Three proposed lower bounds for LiH³⁺ at R = 0.6

In atomic units and in the continuum, h = −∇²/2 − 3/r₁ − 1/r₂, with the centres fixed 0.6 apart. E is its lowest level.
Test these claims.
(a) Give the centres 3/5 and 2/5 of the kinetic energy: E ≥ −(9/2)/(3/5) − (1/2)/(2/5).
(b) The 1s orbital of the first centre is that atom's exact ground state, so perturbing it to first order gives E ≥ −9/2 − 1·(1 − 2.8·e^(−3.6))/0.6.
(c) The first atom has at least −9/2, and by Newton's theorem its cloud feels at most 1/0.6 from the other centre, so E ≥ −9/2 − 1/0.6.

Final and intermediate bounds are rounded outwards (lower ones down, upper ones up) unless marked otherwise, with their coefficients and those of P rounded in the safe direction. Gaps come from the printed bounds.

1. A bound that holds. Put ξ = (r₁ + r₂)/0.6, η = (r₂ − r₁)/0.6, x = (1 − η)/2 and ψ = (ξ + c)^σ·e^(βη − pξ)P(x), with σ = 2.4/(2p) − 1. Then hψ/ψ + 2p²/0.6² = (GP/P − f)/(2r₁r₂), where y = 1/(ξ + c),
f = σ[2pc + σ + 1 − 2(p(c² − 1) + cσ)y + (σ − 1)(c² − 1)y²] and GP = x(1 − x)(4(p² − β²)P + 4βP′ − P″) + (1 − 2x)((2β − 1.2)P − P′).
By Barta's inequality, P > 0 and GP ≥ P·max f prove that h is at least −2p²/R², with R the distance between the centres. P comes from the power series, and a polynomial is nonnegative on [0, 1] if its coefficients' running sums are.
At p = 1.06, σ = 2.4/2.12 − 1 ≈ 0.13208, and c = 0.9 gives f ≤ 0.402 + 0.022y + 0.022y² ≤ 0.420 for 0 < y ≤ 1/1.9.
With β = 0.5, P = 1 − 0.62x + 0.44x² − 0.06x³ + 0.06x⁴ has GP − 0.420P = 0.0388x − 0.001728x² + 0.117264x³ + 0.2316x⁴ − 0.036672x⁵ − 0.209664x⁶, with running sums 0, 0.0388, 0.037072, 0.154336, 0.385936, 0.349264, 0.1396.
So E ≥ −2·1.06²/0.6² = −2809/450 ≥ −6.243.

2. A trial state. Take e^(−ξ)Y with Y = 1 + 0.7η + 0.3η². The volume element is (ξ² − η²)dξ dη. So for charges Z₁ and Z₂ and a decay rate w in ξ, ⟨h⟩ = 2⟨w²(ξ² − 1) + (1 − η²)Y′²/Y² − R(Z₁ + Z₂)ξ − R(Z₁ − Z₂)η⟩/(R²⟨ξ² − η²⟩), with separate averages over ξ and η. The weight e^(−2ξ) on ξ > 1 gives ⟨ξ⟩ = 3/2 and ⟨ξ²⟩ = 5/2. Also
Y² = 1 + 1.4η + 1.09η² + 0.42η³ + 0.09η⁴ and (1 − η²)Y′² = 0.49 + 0.84η − 0.13η² − 0.84η³ − 0.36η⁴.
The weight Y² has mean 518/375 on |η| < 1, and gives ⟨η⟩ = 59/148, ⟨η²⟩ = 1481/3626 and ⟨(1 − η²)Y′²/Y²⟩ = 281/1036. So
⟨h⟩ ≈ 2(1²·1.5 + 0.27124 − 2.4·1.5 − 1.2·0.39865)/(0.6²(2.5 − 0.40844)), and ⟨h⟩ ≤ −6.128.

3. The claims.
(a) comes to −8.75, and is sound. The best share for the first is 3/4, which gives −8.
(b) comes to −6.040 (rounded down), and is false: the trial state lies at least 0.088 below it. E is concave in the second charge, so its tangent is an upper bound.
(c) comes to about −6.167, which the bounds here don't decide. The argument fails. Newton's theorem needs a spherical cloud, and the electron can move towards the other centre.

Result: −6.243 ≤ E ≤ −6.128. Relative to the trial state's total binding, 6.128, the gaps are 1.9% (local energy) and 42.8% (claim (a)).